Counting the levels of the Cornell potential for bottomonium

In the continuum in three dimensions, H = −0.2∇² + V(r), in GeV and GeV⁻¹, for two quarks of mass 5, with V(r) = −0.4/r + 0.2r. For E = 1.4, 1.1 and 0.8, limit the number N(ℓ) of levels below E with angular momentum ℓ, and the total Σ(2ℓ + 1)N(ℓ).

Limits and their constants are rounded outwards to the digits shown (lower ones down, upper ones up), before being turned into whole counts. The tables' limits and the percentages come from the printed numbers.

In t = ln r, N(ℓ) counts the levels of −d²/dt² − q below −λ², where λ = ℓ + ½ and q = r²(E − V)/0.2. At E = 1.4, q = 2r + 7r² − r³, which peaks at r ≈ 4.8 and vanishes at 7.27. As q ≤ 60.29 ≤ 8.5², only ℓ ≤ 7 can count (Hardy). Each nodal interval needs its own share of ∫q₊^p dt, where q₊ = max(q, 0) (Bargmann for p = 1, otherwise Glaser–Martin–Grosse–Thirring):
∫q₊ dt ≈ 71.445, times 1/2, gives N ≤ 35.73/λ
∫q₊² dt ≈ 2861.8, times 3/16, gives N ≤ 536.6/λ³
∫q₊⁴ dt ≈ 7144500, times 945/8192, gives N ≤ 824200/λ⁷
∫√q₊ dt ≈ 14.964, times 2/π, gives N ≤ 9.53, as V is monotonic (Calogero–Cohn)
Solvable wells in t, with y ∝ r^b, give both limits. Morse's c + A(2y − y²) has ⌈(√A − √(λ² − c))/|b| − ½⌉ levels. A negative count means none. Interval arithmetic proves:
(a) Aimed at ℓ = 0, y = (r/4.8)² allows q ≥ 60(2y − y²), so N ≥ ⌈3.372 − λ/2⌉.
(b) Aimed at ℓ = 0, y = (r/4.8)^(3/2) allows q ≤ 0.02 + 61(2y − y²), so N ≤ ⌈4.707 − 2√(λ² − 0.02)/3⌉.
The table has the three integral limits that depend on λ, which are to be rounded down, and the lettered ones, which are to be rounded up. Then come the range that all the limits prove, Calogero and Cohn's included, and the true N from a validated node count.
ℓ | p=1 | p=2 | p=4 | (a) | (b) | proved | N
0 | 71.5 | 4300 | 106000000 | 3.12 | 4.39 | 4–5 | 4
1 | 23.9 | 159 | 48300 | 2.62 | 3.72 | 3–4 | 4
2 | 14.3 | 34.4 | 1360 | 2.12 | 3.05 | 3–4 | 3
3 | 10.3 | 12.6 | 129 | 1.62 | 2.38 | 2–3 | 3
4 | 7.94 | 5.89 | 22.1 | 1.12 | 1.71 | 2 | 2
5 | 6.50 | 3.23 | 5.42 | 0.62 | 1.05 | 1–2 | 1
6 | 5.50 | 1.96 | 1.69 | 0.12 | 0.38 | 1 | 1
7 | 4.77 | 1.28 | 0.62 | −0.38 | −0.29 | 0 | 0
The total, 94, is bracketed by 4 + 9 + 15 + 14 + 18 + 11 + 13 = 84 and 5 + 12 + 20 + 21 + 18 + 22 + 13 = 111. For ℓ ≤ 7, Bargmann alone allows 534, and all the integrals 235. Numerically, as λ rises from ½, N drops at λ ≈ 1.83, 3.52, 5.23 and 6.92. These have Σλ ≈ 17.50 and Σλ³ ≈ 524.2, which are 49% and 98% of their Lieb–Thirring limits, 35.73 and 536.6.

At E = 1.1, q = 2r + 5.5r² − r³, which peaks at r ≈ 3.8 and vanishes at 5.84. As q ≤ 32.16 ≤ 6.5², only ℓ ≤ 5 can count. The integrals are about 39.078, 829.49, 587720 and 11.340, so N ≤ 19.54/λ, 155.6/λ³, 67800/λ⁷ and 7.22.
(a) Aimed at ℓ = 0, y = (r/3.8)² allows q ≥ 32(2y − y²), so N ≥ ⌈2.328 − λ/2⌉.
(b) Aimed at ℓ = 0, y = (r/3.8)^(3/2) allows q ≤ 0.02 + 33(2y − y²), so N ≤ ⌈3.330 − 2√(λ² − 0.02)/3⌉.
ℓ | p=1 | p=2 | p=4 | (a) | (b) | proved | N
0 | 39.1 | 1250 | 8680000 | 2.07 | 3.02 | 3–4 | 3
1 | 13.1 | 46.2 | 3970 | 1.57 | 2.34 | 2–3 | 3
2 | 7.82 | 9.96 | 112 | 1.07 | 1.67 | 2 | 2
3 | 5.59 | 3.63 | 10.6 | 0.57 | 0.999 | 1 | 1
4 | 4.35 | 1.71 | 1.82 | 0.07 | 0.34 | 1 | 1
5 | 3.56 | 0.94 | 0.45 | −0.43 | −0.33 | 0 | 0
The total, 38, is bracketed by 3 + 6 + 10 + 7 + 9 = 35 and 4 + 9 + 10 + 7 + 9 = 39.

At E = 0.8, q = 2r + 4r² − r³, which peaks at r ≈ 2.9 and vanishes at 4.45. As q ≤ 15.06 ≤ 4.5², only ℓ ≤ 3 can count. The integrals are about 19.131, 188.19, 29083 and 8.2173, so N ≤ 9.566/λ, 35.29/λ³, 3355/λ⁷ and 5.24.
(a) Aimed at ℓ = 2, y = (r/2.7)^(3/2) allows q ≥ −5.5 + 20(2y − y²), so N ≥ ⌈2.481 − 2√(λ² + 5.5)/3⌉.
(b) Aimed at ℓ = 0, y = (r/2.9)² allows q ≥ 15(2y − y²), so N ≥ ⌈1.436 − λ/2⌉.
(c) Aimed at ℓ = 0, y = (r/2.9)^(3/2) allows q ≤ 0.06 + 15(2y − y²), so N ≤ ⌈2.082 − 2√(λ² − 0.06)/3⌉.
ℓ | p=1 | p=2 | p=4 | (a) | (b) | (c) | proved | N
0 | 19.2 | 283 | 430000 | 0.88 | 1.18 | 1.80 | 2 | 2
1 | 6.38 | 10.5 | 197 | 0.62 | 0.68 | 1.10 | 1–2 | 1
2 | 3.83 | 2.26 | 5.50 | 0.19 | 0.18 | 0.43 | 1 | 1
3 | 2.74 | 0.83 | 0.53 | −0.33 | −0.32 | −0.24 | 0 | 0
The total, 10, is bracketed by 2 + 3 + 5 = 10 and 2 + 6 + 5 = 13.